Bound states of a network with six attractive vertices and two leads

The wires are AB, AM, BC, CD, CE, CF, EJ, FG, FH, HI, IJ, IK, IL, LM of length 1. Half-infinite leads start at C (two of them). A continuous ψ has the energy ∫ψ′² + Σαψ(vertex)², with α = −3 at H and J; α = −2 at A, B, D and K; α = 0 at C and I; α = 2 at E, F, G, L and M. Count the levels λ = −κ² below the continuum, and bound them.

Bounds on λ and κ are rounded outwards (lower ones down, upper ones up), and for the supersolution κ coth κℓ is rounded down and κ/sinh κℓ up. Percentages and factors come from the printed bounds, and are rounded up.

For given vertex values, named after the vertices, the least energy is approached with ψ linear on the wires and nearly constant on the leads:

4C² − D² + 4E² + 5F² + 3G² − H² + 4I² − J² − K² + 4L² + 4M² − 2AB − 2AM − 2BC − 2CD − 2CE − 2CF − 2EJ − 2FG − 2FH − 2HI − 2IJ − 2IK − 2IL − 2LM
= −(D + C)² + 3(G − F/3)² − (K + I)² + 4(E − C/4 − J/4)² + (14/3)(F − 3C/14 − 3H/14)² − (17/14)(H + 3C/17 + 14I/17)² − (5/4)(J + C/5 + 4I/5)² + (393/85)(C − 85B/393 + 32I/393)² − (85/393)(B + 393A/85 − 32I/85)² + (393/85)(A − 32I/393 − 85M/393)² + (2591/393)(I − 393L/2591 − 32M/2591)² + (9971/2591)(L − 2623M/9971)² + (35062/9971)M².

With five negative squares, there are exactly five negative levels.

Cutting every wire at its midpoint lowers all levels, and forcing ψ = 0 at a vertex's neighbours raises the lowest. Either way, each attractive vertex is left at the centre of a star, whose κ solves one equation.

vertex | cut star | pinned star
A, B | κ[2 tanh(κ/2)] = 2, κ ≤ 1.544 | unbound: Σ1/ℓ = 2 ≥ 2
D, K | κ[tanh(κ/2)] = 2, κ ≤ 2.4 | κ[coth(κ)] = 2, κ ≥ 1.91
H, J | κ[2 tanh(κ/2)] = 3, κ ≤ 1.981 | κ[2 coth(κ)] = 3, κ ≥ 1.28

So −5.76 ≤ λ₁ ≤ −3.64.

For given vertex values, the least energy plus κ²∫ψ² is a quadratic form. Its matrix Q has the diagonal α + κ×(leads) + Σκ coth κℓ and the off-diagonals −κ/sinh κℓ. At κ = 1.97, (κ coth κℓ, κ/sinh κℓ) is (2.048, 0.561) for ℓ = 1. Rounded down and applied to (1, 1, 1, 12, 1, 1, 1, 2, 2, 2, 24, 1, 1), Q gives

A: 2.096×1 − 0.561×(1 + 1) = 0.974
B: 2.096×1 − 0.561×(1 + 1) = 0.974
C: 12.132×1 − 0.561×(1 + 12 + 1 + 1) = 3.717
D: 0.048×12 − 0.561×1 = 0.015
E: 6.096×1 − 0.561×(1 + 2) = 4.413
F: 8.144×1 − 0.561×(1 + 1 + 2) = 5.9
G: 4.048×1 − 0.561×1 = 3.487
H: 1.096×2 − 0.561×(1 + 2) = 0.509
I: 8.192×2 − 0.561×(2 + 2 + 24 + 1) = 0.115
J: 1.096×2 − 0.561×(1 + 2) = 0.509
K: 0.048×24 − 0.561×2 = 0.03
L: 6.096×1 − 0.561×(2 + 1) = 4.413
M: 6.096×1 − 0.561×(1 + 1) = 4.974

Such a positive vector with no negative row (a supersolution) makes Q positive semidefinite, so λ₁ ≥ −3.8809. In general Q has one negative pivot for each level below −κ². Take the pivots from A to M.

At κ = 1.964 they are 2.09, 1.93, 11.9, 0.016, 6.02, 8.06, 4.00, 1.05, 7.87, 0.993, 0.0011, 4.43, 5.85, and at 1.963 the negative one is L's −7.2, so −3.8573 ≤ λ₁ ≤ −3.8533.
At κ = 1.947 they are 2.06, 1.90, 11.8, 0.00076, 5.06, 6.89, 3.98, 1.01, 7.79, 0.948, −0.015, 6.14, 5.82, and at 1.946 the negative ones are D's −0.00016 and K's −0.016, so −3.7909 ≤ λ₂ ≤ −3.7869.
At κ = 1.443 they are 1.23, 0.802, 8.69, −0.446, 5.18, 6.79, 3.54, 0.149, 2.95, −0.052, 0.040, 1.12, 3.77, and at 1.442 the negative ones are D's −0.45, J's −0.057 and L's −18, so −2.0823 ≤ λ₃ ≤ −2.0793.
At κ = 1.356 they are 1.10, 0.587, 7.95, −0.522, 5.04, 6.59, 3.46, 0.011, −46.6, 0.00095, −0.622, 4.97, 3.99, and at 1.355 the negative ones are D's −0.52, I's −56, J's −0.0026 and K's −0.39, so −1.8388 ≤ λ₄ ≤ −1.8360.
At κ = 1.211 they are 0.894, 0.192, 4.95, −0.680, 4.79, 6.24, 3.35, −0.210, 8.78, −0.307, −0.608, 4.84, 0.103, and at 1.21 the negative ones are D's −0.68, H's −0.21, J's −0.31, K's −0.61 and M's −0.018, so −1.4666 ≤ λ₅ ≤ −1.4641.

Against those upper bounds, κ² of the deepest cut stars overstates the binding energies by at most 50%, 53%, 89%, a factor of 2.2 and 63%, and the supersolution, with κ set just above the numerical ground state's, overstates the first by at most 0.72%.